An electron in an orthorhombic nanocrystal with 16 facets

In nm, the crystal is cut out by x ≤ 5, y ≤ 5, x + y ≤ 7, x + z ≤ 6 and y + z ≤ 7, with their images under all sign changes. Bound the lowest eigenvalue λ of the continuum −∇² with hard walls, and the confinement energy 38.1λ/m meV for an effective mass of m = 0.1 electron masses.

Bounds are rounded outwards (lower ones down, upper ones up). Gaps, percentages and energies in meV come from the printed bounds.

facet | copies | corners | area | distance from (0, 0, 0) | copies×area/distance
x = 5 | 2 | (5, −2, −1), (5, 2, −1), (5, 2, 1), (5, −2, 1) | 8 | 5 | 16/5
y = 5 | 2 | (−2, 5, −2), (−2, 5, 2), (2, 5, 2), (2, 5, −2) | 16 | 5 | 32/5
x + y = 7 | 4 | (5, 2, −1), (3, 4, −3), (2, 5, −2), (2, 5, 2), (3, 4, 3), (5, 2, 1) | 13√2 | 7√2/2 | 104/7
x + z = 6 | 4 | (3, −4, 3), (5, −2, 1), (5, 2, 1), (3, 4, 3), (0, 1, 6), (0, −1, 6) | 27√2 | 3√2 | 36
y + z = 7 | 4 | (−2, 5, 2), (−3, 4, 3), (0, 1, 6), (3, 4, 3), (2, 5, 2) | 14√2 | 7√2/2 | 16

The volume is 80/3 + 160/3 + 364/3 + 216 + 392/3 = 548, and a ball of that volume has a lower level (Faber–Krahn), so λ ≥ 0.3829. A trial state that is constant on scaled copies of the surface gives λ ≤ π²Σ(area/distance)/(3×volume) ≈ π²×76.457/(3×548.00), at most 0.4591.

The section at height z or −z has the area S = 82 for 0 ≤ z ≤ 1, 88 − 4z − 2z² for 1 ≤ z ≤ 2, 96 − 4z − 4z² for 2 ≤ z ≤ 3 and 168 − 52z + 4z² for 3 ≤ z ≤ 6. By Faber–Krahn in the plane it costs at least V = (2.4048255…)²π/S, so the lowest level of −f″ + Vf is a lower bound. With each slab's least V, integrate −f″ + Vf = 0.345f downwards from f(6) = 0:

down to z | largest S | V ≥ | −f′/f
5.6 | 2.240 | 8.11 | 3.46
5.2 | 5.760 | 3.15 | 2.01
4.8 | 10.56 | 1.72 | 1.44
4.4 | 16.64 | 1.09 | 1.11
4 | 24.00 | 0.757 | 0.887
3.6 | 32.64 | 0.556 | 0.718
3.2 | 42.56 | 0.426 | 0.584
2.8 | 53.44 | 0.339 | 0.471
2.4 | 63.36 | 0.286 | 0.376
2 | 72.00 | 0.252 | 0.294
1.6 | 76.48 | 0.237 | 0.224
1.2 | 80.32 | 0.226 | 0.162
0.8 | 82.00 | 0.221 | 0.105
0.4 | 82.00 | 0.221 | 0.053
0 | 82.00 | 0.221 | 0.0029

With no node and f still growing at the middle, λ ≥ 0.345. Among states even under x → −x, y → −y and z → −z, Liu's Crouzeix–Raviart bound (10815 faces) puts the first two levels above 0.384 and 1.1. Given the second, Lehmann–Goerisch turns each Ritz upper bound into a lower one, here with polynomials on 101 tetrahedra:

degree | functions | lower | upper | gap/upper | time
2 | 143 | 0.4016 | 0.4073 | 1.4% | 20 ms
3 | 470 | 0.40358 | 0.40386 | 0.069% | 50 ms
4 | 1102 | 0.403674 | 0.403732 | 0.014% | 0.1 s
6 | 3685 | 0.4036979 | 0.4037058 | 0.0020% | 0.7 s

With 0.4036979 ≤ λ ≤ 0.4037058, the energy is 153.808 to 153.812 meV, of which Faber–Krahn proves 95% and the slices 85%. The lowest level that is odd under x → −x lies in [0.85300, 0.85325], by the same method, so it is 171.18 to 171.28 meV higher. The lowest level that is odd under y → −y lies in [0.76183, 0.76204], by the same method, so it is 136.44 to 136.53 meV higher. The lowest level that is odd under z → −z lies in [0.84532, 0.84545], by the same method, so it is 168.25 to 168.31 meV higher.